Stretching zero-point energy of HAgCl⁻

Consider the 2 bonds of HAgCl⁻, leaving out all other motion: 1 is Ag–Cl (2.419 Å, a = 1.56 Å⁻¹); 2 is Ag–H (1.643 Å, a = 1.54 Å⁻¹). With Δrᵢ a bond's extension and aᵢ its Morse parameter, let xᵢ = aᵢΔrᵢ ∈ ℝ, pᵢ = −i∂/∂xᵢ and yᵢ = 1 − exp(−xᵢ). Wilson's kinetic matrix and B3LYP/def2-TZVPPD force constants, rounded and without couplings under 0.4%, give symmetric matrices g and f. In cm⁻¹, H = p·gp + y·fy, with

p·gp = 1.56p₁² + 40p₂² − 0.76p₁p₂,
y·fy = 10400y₁² + 18000y₂² + 1400y₁y₂.

Bound its lowest eigenvalue E. All claims are about this model, not about experiment.

Bounds, including any figure marked "at least" or "at most", are rounded outwards (lower ones down, upper ones up); within lower bounds, ε and d·η/2 are rounded up, and the bonds' energies down, while the full N is shrunk slightly. The percentages below come from the printed numbers.

Uncoupled, each bond would be a Morse oscillator with energy √(gᵢᵢfᵢᵢ) − gᵢᵢ/4, in all 126.9835 + 838.5281 = 965.5116. Since |2gᵢⱼpᵢpⱼ| ≤ ε(gᵢᵢpᵢ² + gⱼⱼpⱼ²) for ε = |gᵢⱼ|/√(gᵢᵢgⱼⱼ), and likewise for f, paying for the cross terms leaves the shares (0.951, 0.951) of the gᵢᵢ and (0.948, 0.948) of the fᵢᵢ. So E ≥ 120.57 + 796.16 = 916.73, and with one quantum in bond 1 the next level is at least 1155.64.

Completing a square with any vector field F(x) gives p·gp ≥ div F − F·g⁻¹F. Take F = N(y − η) for a matrix N with diagonal d, so that div F = Σdᵢ(1 − yᵢ), and put η = f⁻¹d/2. What remains is a quadratic form, and

E ≥ tr N − d·η/2 whenever f − Nᵀg⁻¹N ⪰ 0.

For N = diag(126.7, 846.9) that matrix has the pivots 85.8, 3.78, and E ≥ 973.6 − 10.18. The choice N = √(gf) makes the matrix vanish. Its trace is half the sum of the harmonic frequencies 254.2, 1696.5, which before their rounding is at least 975.3557. It has d = (126.90, 848.46) and η = (0.00453, 0.0234), whose unrounded values give d·η/2 ≤ 10.2109. A rounded version that passes the test exactly is N = [126.89, −5.89; 24.65, 848.43], which gives 965.109.

From above, take the product of exp(−bᵢ(1 − mᵢ)xᵢ + bᵢyᵢ), with b = (81.65, 21.21) and means ⟨y⟩ = m = (0.00455, 0.0234). Its energy is 477.671 (kinetic) + 477.796 (variances) + 10.220 (m·fm). Ritz's method multiplies it by polynomials in y. Each distance below is to the best opposite bound, 965.146136 or 965.146159, relative to the anharmonic correction 10.2109.

method | bound | distance | time
N diagonal | ≥ 963.42 | 17% | 20 ms
N full (4 entries) | ≥ 965.1448 | 0.013% | 2 ms
degree 0 (1 function) | ≤ 965.69 | 5.3% | 20 ms
degree 2 (6 functions) | ≤ 965.158 | 0.12% | 10 ms
degree 4 (15 functions) | ≤ 965.146206 | 0.00069% | 10 ms
degree 6 (28 functions) | ≤ 965.146159 | 0.00023% | 10 ms

Temple's inequality, with the variance 0.004049 at degree 6 and the next level's bound 1155.64, gives E ≥ 965.146136. That beats the full N. So 965.146136 ≤ E ≤ 965.146159 for HAgCl⁻, and the uncoupled value is too high by at least 0.36.

Relative to the diagonal, bonds 1 and 2 are coupled by −0.048 in g and 0.051 in f, and their y's have correlation −0.034 in the Ritz state. Ignoring it costs at most 1.8 from below (N diagonal) and at most 0.55 from above (a product).

For other masses, recalculate the full N, and the Ritz value at degree 6 with b and m adapted to the new g. A deuteron on bond 2 makes g₂₂ = 20.18 and 724.0237 ≤ E ≤ 724.0254.

Gaps and ratios use the printed bounds unless stated. Intermediate decimals and uncertified values are each rounded from full precision. The final lower bound is from Temple's inequality. The rounded N that is printed proves less.